Density-matrix bounds for hydroxyacetylene (HCCOH) as C2–C1–H1 bends, (6e, 5o)

The model geometry is planar Cs, with these bond lengths in Å: C1–C2 1.21; C2–O 1.30; C1–H1 1.07; O–H2 0.98. Angles: C2–C1–H1 180°, C1–C2–O 180°, H2–O–C2 112°. From there the angle C2–C1–H1 is set to θ = 90°, 105°, 120°, 135°, 150°, 165° and 180°, the two arms turning rigidly in the molecular plane, so that the dihedral H2–O–C1–H1 is 180°. At each point H is the Coulomb Hamiltonian of 6 electrons in the 5 natural orbitals of a ¹A′ CASSCF/def2-SVP solution, with 8 inner orbitals (8 a′) kept full. This finite model is defined by its integrals in double precision, and its lower bounds say nothing about the continuum.

Orbitals at 165° (Cs labels; main atomic weights):
1 (a″): O 2pπ
2 (a″): π(C1–C2); C1 2p 56%, C2 2p 43%
3 (a′): in-plane π(C1–C2); C1 2p 50%, C2 2p 46%
4 (a′): in-plane π*(C1–C2); C2 2p 48%, C1 2p 45%
5 (a″): π*(C1–C2); C2 2p 50%, C1 2p 44%

E(θ) is H's lowest singlet eigenvalue, in millihartree (mEh) from −151.547 hartree. The correlation energy will mean its depth below the restricted Hartree–Fock solution of H that is reached from Φ, the closed-shell determinant of these orbitals with most weight in that state. How do the lower bounds hold up along this path, and do MP2 or coupled cluster fall below them?

Energy bounds are rounded outwards (lower ones down, upper ones up), and MP2, CCSD and CCSD(T) energies towards E. The bounds' gaps, and the percentages that follow, come from the printed numbers.

⟨H⟩ is linear in the one- and two-electron density matrices (the moments), so its minimum under conditions that every state obeys is a lower bound, here certified in interval arithmetic. The minimizing moments are called the optimum. With annihilators a, occupations n = a†a and their total N, ⟨B†B⟩ ≥ 0 for any linear combination B of monomials aa (D), a†a† (Q) or a†a (G). For aaa (T1) or a†aa (T2), the three-electron terms cancel in ⟨B†B + BB†⟩ ≥ 0. The moments are spin-invariant, and obey the sum rules ⟨X(N − 6)⟩ = ⟨XS_z⟩ = 0 for X = 1 or a†a.

Full CI gives the trial state Ψ (¹A′), which is numerically exact, so the gaps below are the lower bounds' own slack.
θ | natural occupations | weight of Φ | correlation energy | E ≤
90° | 2.00 1.94 1.93 0.07 0.06 | 0.94 | 69.6 | 1.244
105° | 2.00 1.94 1.91 0.08 0.06 | 0.93 | 75.2 | −21.879
120° | 2.00 1.94 1.91 0.08 0.06 | 0.93 | 76.4 | −41.169
135° | 2.00 1.94 1.92 0.08 0.06 | 0.93 | 74.8 | −55.302
150° | 2.00 1.94 1.93 0.07 0.06 | 0.94 | 72.0 | −64.475
165° | 2.00 1.94 1.94 0.06 0.06 | 0.94 | 69.4 | −69.268
180° | 2.00 1.94 1.94 0.06 0.06 | 0.94 | 68.3 | −70.521

Lower bounds, with each gap as a share of the correlation energy:
θ | DQ | DQG | DQG+T1 | DQG+T1+T2
90° | −177.3 (257%) | −1.66 (4.2%) | −0.150 (2.0%) | 0.816 (0.61%)
105° | −212.5 (253%) | −24.92 (4.0%) | −23.432 (2.1%) | −22.394 (0.68%)
120° | −234.6 (253%) | −44.02 (3.7%) | −42.777 (2.1%) | −41.743 (0.75%)
135° | −246.5 (256%) | −57.89 (3.5%) | −56.898 (2.1%) | −55.900 (0.80%)
150° | −251.3 (259%) | −66.82 (3.3%) | −66.026 (2.2%) | −65.070 (0.83%)
165° | −252.4 (264%) | −71.43 (3.1%) | −70.791 (2.2%) | −69.849 (0.84%)
180° | −252.5 (266%) | −72.61 (3.1%) | −72.043 (2.2%) | −71.094 (0.84%)
mean seconds | 0.03 | 0.05 | 0.08 | 0.2

Next is the DQG optimum, uncertified. An eigenvalue is the least value of a condition's mean square over B with coefficients of norm 1 (– if above −10⁻⁵).
θ | DQG gap | largest difference from Ψ's occupations | T1 eigenvalue | T2 eigenvalue | gap closed by T1
90° | 2.904 | 0.0074 | −0.0082 | −0.012 | 52%
105° | 3.041 | 0.0078 | −0.0071 | −0.011 | 49%
120° | 2.851 | 0.0073 | −0.0047 | −0.0076 | 44%
135° | 2.588 | 0.0065 | −0.0027 | −0.0046 | 38%
150° | 2.345 | 0.0056 | −0.0016 | −0.0029 | 34%
165° | 2.162 | 0.0050 | −0.0012 | −0.0023 | 30%
180° | 2.089 | 0.0048 | −0.0011 | −0.0023 | 27%

At 90°, Ψ has the leading weights |22200⟩ 0.937, |22020⟩ 0.023, |21111⟩ 0.021 (digits are occupations of that point's natural orbitals, in order). The DQG optimum violates T2, for example on orbitals 2 [π(C1–C2)], 3 [in-plane π(C1–C2)], 4 [in-plane π*(C1–C2)] and 5 [π*(C1–C2)]. Take B₁ = a†₄↓a₅↑a₄↑ and B₂ = a†₂↓a₄↑a₃↑ (braces are anticommutators).
rounded mean of | Ψ | DQG
{B₁†, B₁} = n₄↑(1−n₄↓)n₅↑ + (1−n₄↑)n₄↓(1−n₅↑) = n₄↓ − n₄↑n₄↓ + n₄↑n₅↑ − n₄↓n₅↑ | 0.005 | 0.005
{B₂†, B₂} = (1−n₂↓)n₃↑n₄↑ + n₂↓(1−n₃↑)(1−n₄↑) | 0.002 | −0.001
{B₁†, B₂} = −[n₄↑ + (1−n₄↑)]a†₂↓a†₅↑a₄↓a₃↑ = −a†₂↓a†₅↑a₄↓a₃↑ | −0.003 | −0.006
The last column's −0.001 for B₂ is already impossible, and the cross term makes it worse. For B = B₁ + B₂, ⟨B†B + BB†⟩ = 0.005 − 0.001 − 2×0.006 = −0.008, against 0.001 in Ψ. Alone, this 2×2 block, the better of two tried, gives E ≥ −1.33, closing 11% of the gap.

At 105°, where the DQG gap is largest in mEh, Ψ has the leading weights |22200⟩ 0.930, |22020⟩ 0.028, |21111⟩ 0.023. The DQG optimum violates T2, for example on orbitals 2 [π(C1–C2)], 3 [in-plane π(C1–C2)], 4 [in-plane π*(C1–C2)] and 5 [π*(C1–C2)]. Take B₁ = a†₄↓a₅↑a₄↑ and B₂ = a†₂↓a₄↑a₃↑.
rounded mean of | Ψ | DQG
{B₁†, B₁} = n₄↑(1−n₄↓)n₅↑ + (1−n₄↑)n₄↓(1−n₅↑) = n₄↓ − n₄↑n₄↓ + n₄↑n₅↑ − n₄↓n₅↑ | 0.0047 | 0.0043
{B₂†, B₂} = (1−n₂↓)n₃↑n₄↑ + n₂↓(1−n₃↑)(1−n₄↑) | 0.0016 | −0.0012
{B₁†, B₂} = −[n₄↑ + (1−n₄↑)]a†₂↓a†₅↑a₄↓a₃↑ = −a†₂↓a†₅↑a₄↓a₃↑ | −0.0027 | −0.0052
The last column's −0.0012 for B₂ is already impossible, and the cross term makes it worse. For B = B₁ + B₂, ⟨B†B + BB†⟩ = 0.0043 − 0.0012 − 2×0.0052 = −0.0073, against 0.0009 in Ψ. Alone, this 2×2 block gives E ≥ −24.65, closing 8.9% of the gap.

That optimum also violates T1, for example on orbitals 2 [π(C1–C2)], 3 [in-plane π(C1–C2)], 4 [in-plane π*(C1–C2)] and 5 [π*(C1–C2)]. Take B₁ = a₄↓a₃↑a₂↑ and B₂ = a₅↑a₂↓a₂↑.
rounded mean of | Ψ | DQG
{B₁†, B₁} = n₂↑n₃↑n₄↓ + (1−n₂↑)(1−n₃↑)(1−n₄↓) = 1 − n₂↑ − n₃↑ − n₄↓ + n₂↑n₃↑ + n₂↑n₄↓ + n₃↑n₄↓ | 0.0047 | 0.0043
{B₂†, B₂} = n₂↑n₂↓n₅↑ + (1−n₂↑)(1−n₂↓)(1−n₅↑) | 0.0018 | −0.0011
{B₁†, B₂} = [n₂↑ + (1−n₂↑)]a†₃↑a†₄↓a₅↑a₂↓ = a†₃↑a†₄↓a₅↑a₂↓ | 0.0027 | 0.0052
The last column's −0.0011 for B₂ is already impossible, and the cross term makes it worse. For B = B₁ − B₂, ⟨B†B + BB†⟩ = 0.0043 − 0.0011 − 2×0.0052 = −0.0072, against 0.0011 in Ψ. Alone, this 2×2 block gives E ≥ −24.67, closing 8.2% of the gap.

At 165°, Ψ has the leading weights |22200⟩ 0.943, |21111⟩ 0.021, |22020⟩ 0.018. The DQG optimum violates T2, for example on orbitals 2 [π(C1–C2)], 3 [in-plane π(C1–C2)], 4 [in-plane π*(C1–C2)] and 5 [π*(C1–C2)]. Take B₁ = a†₅↓a₄↓a₄↑ and B₂ = a†₂↓a₄↓a₃↑.
rounded mean of | Ψ | DQG
{B₁†, B₁} = n₄↑n₄↓(1−n₅↓) + (1−n₄↑)(1−n₄↓)n₅↓ = n₅↓ + n₄↑n₄↓ − n₄↑n₅↓ − n₄↓n₅↓ | 0.0342 | 0.0372
{B₂†, B₂} = (1−n₂↓)n₃↑n₄↓ + n₂↓(1−n₃↑)(1−n₄↓) | 0.0067 | 0.0055
{B₁†, B₂} = [n₄↓ + (1−n₄↓)]a†₂↓a†₄↑a₅↓a₃↑ = a†₂↓a†₄↑a₅↓a₃↑ | 0.0141 | 0.0155
In the last column the cross term's size exceeds the Cauchy–Schwarz limit √(0.0372×0.0055) = 0.0143. For B = B₁ − 2B₂, ⟨B†B + BB†⟩ = 0.0372 + 4×0.0055 − 4×0.0155 = −0.0028, against 0.0046 in Ψ. Alone, this 2×2 block gives E ≥ −71.36, closing 3.2% of the gap.

That optimum also violates T1, for example on orbitals 3 [in-plane π(C1–C2)], 4 [in-plane π*(C1–C2)] and 5 [π*(C1–C2)]. Take B₁ = a₅↑a₄↑a₃↓ and B₂ = a₅↓a₄↑a₃↑.
rounded mean of | Ψ | DQG
{B₁†, B₁} = n₃↓n₄↑n₅↑ + (1−n₃↓)(1−n₄↑)(1−n₅↑) = 1 − n₃↓ − n₄↑ − n₅↑ + n₃↓n₄↑ + n₃↓n₅↑ + n₄↑n₅↑ | 0.0060 | 0.0056
{B₂†, B₂} = n₃↑n₄↑n₅↓ + (1−n₃↑)(1−n₄↑)(1−n₅↓) | 0.0016 | 0.0019
{B₁†, B₂} = [n₄↑ + (1−n₄↑)]a†₃↓a†₅↑a₅↓a₃↑ = a†₃↓a†₅↑a₅↓a₃↑ | 0.0031 | 0.0041
For B = B₁ − 2B₂, the last column gives ⟨B†B + BB†⟩ = 0.0056 + 4×0.0019 − 4×0.0041 = −0.0032, against 0.0000 in Ψ. Alone, this 2×2 block gives E ≥ −71.40, closing 1.4% of the gap.

MP2, CCSD (iterated from the CISD amplitudes) and CCSD(T) are floating-point values for the same H, on the restricted Hartree–Fock solution that Φ relaxes to.
θ | HOMO–LUMO gap (hartree) | MP2 | CCSD | CCSD(T)
90° | 0.65 | 17.1 | 2.50 | 1.85
105° | 0.63 | −5.7 | −20.63 | −21.16
120° | 0.63 | −25.9 | −40.13 | −40.41
135° | 0.65 | −41.1 | −54.44 | −54.57
150° | 0.68 | −51.3 | −63.71 | −63.80
165° | 0.71 | −56.9 | −68.55 | −68.63
180° | 0.72 | −58.6 | −69.81 | −69.90
All the values shown lie above the upper bounds, and so above E.

One point's lower bound and another's upper bound enclose E(90°) − E(180°), which the trial energies put at 71.765.
conditions | at least | at most | width over that
DQG | −1.66 − (−70.521) = 68.861 | 1.244 − (−72.61) = 73.854 | 7.0%
DQG+T1 | −0.150 − (−70.521) = 70.371 | 1.244 − (−72.043) = 73.287 | 4.1%
DQG+T1+T2 | 0.816 − (−70.521) = 71.337 | 1.244 − (−71.094) = 72.338 | 1.4%
DQG+T1+T2 proves that 180° is the lowest of these points in this orbital space, whereas DQG+T1 cannot rule out 165°.